Four polarized electrons on a sphere around a monopole

Four polarized electrons move on a continuous sphere of radius R = 3 bohr, pierced evenly by six flux quanta (all Landau levels, no Zeeman term). In units of R and ħ²/mR², and with kinetic momenta π, H = Σ½πᵢ² + ΣV over six pairs, with V = 3/r along the chord r. E is the lowest level with L = 3.

Bounds are rounded outwards (lower ones down, upper ones up). Gaps come from the printed numbers.

Shells l = 3, 4, 5, 6, … have energies 1.5, 5.5, 10.5, 16.5, … This symmetry first occurs in the configuration (3)⁴, and has 1, 4, 7, 4, 6, 16, 3, … multiplets at kinetic energies 6, 10, 14, 15, 18, 19, 21, … So r ≤ 2 gives E ≥ 6 + 6 × 1.5 = 15.

In Legendre polynomials 1/r = ΣPₖ and r = 4/3 − (4/5)P₁ − (4/21)P₂ − (4/45)P₃ − (4/77)P₄ − … By exchange symmetry and angular momentum J, that state and the first of some other symmetries have these numbers of pairs.
pair | J | ⟨1/r⟩ = ⟨P₀⟩ + ⟨P₁⟩ + … | ⟨r⟩ | L = 3 | L = 2 | L = 4 | L = 0
(3)², antisymmetric | 1 | 1 − 11/16 + 5/16 − 1/12 + 1/132 + … = 315/572 | 119/65 | 9/14 | 12/7 | 17/14 | 3/7
(3)², antisymmetric | 3 | 1 − 3/8 − 5/72 + 1/12 − 1/132 + … = 1615/2574 | 1.6397 | 3 | 5/3 | 5/3 | 4
(3)², antisymmetric | 5 | 1 + 3/16 − 25/144 − 1/12 − 17/1452 + … ≈ 0.91833 | 1.2244 | 33/14 | 55/21 | 131/42 | 11/7
For L = 3, first order is 6 + 3 × (0.3540 + 1.8823 + 2.1646), so E ≤ 19.203. Bazley's V ≥ Π(ΠV⁻¹Π)⁻¹Π, with Π projecting on this configuration, puts 1/⟨r⟩ for ⟨1/r⟩, giving 6 + 3 × (0.3511 + 1.8296 + 1.9251) ≈ 18.317, but the untouched levels start at 10, so only that much is proved.

Projecting V + c on all products under a kinetic cut leaves the others above cut − 6c. For example 1/(V + 2.1) ≈ 0.221 − 0.0816P₁ − 0.0389P₂ − 0.0224P₃ − … Against Rayleigh–Ritz there, relative to the Coulomb shift 12.9:
cut | multiplets | c | lower | upper | gap | time
14 | 5 | 0 | 14.000 | 18.986 | 39% | 50 ms
19 | 22 | 0 | 18.803 | 18.914 | 0.86% | 0.13 s
25 | 69 | 1 | 18.856 | 18.890 | 0.26% | 0.43 s
32 | 147 | 2.1 | 18.868 | 18.885 | 0.13% | 1.6 s
At the last cut c = 0 would give 18.862. Altogether 18.868 ≤ E ≤ 18.885. In the trial state's main configurations, the projected (and trial) state has weight 0.952 (0.949) in (3)⁴, 0.040 (0.041) in (3)³(4), 0.006 (0.007) in (3)²(4)² and 0.001 (0.001) in (3)²(4)(5), and its pairs average P₁ ≈ −0.220 (−0.221), P₂ ≈ −0.097 (−0.098) and P₃ ≈ 0.017 (0.017).

The same method encloses those other symmetries' lowest levels.
symmetry | first in | first order | lowest level | against E
L = 2 | (3)⁴ | 6 + 3 × (0.9441 + 1.0457 + 2.4052) ≈ 19.185 | [18.925, 18.959] | 0.040 to 0.091 above
L = 4 | (3)⁴ | 6 + 3 × (0.6687 + 1.0457 + 2.8643) ≈ 19.736 | [19.282, 19.316] | 0.397 to 0.448 above
L = 0 | (3)⁴ | 6 + 3 × (0.2360 + 2.5097 + 1.4431) ≈ 18.566 | [18.346, 18.364] | 0.504 to 0.539 below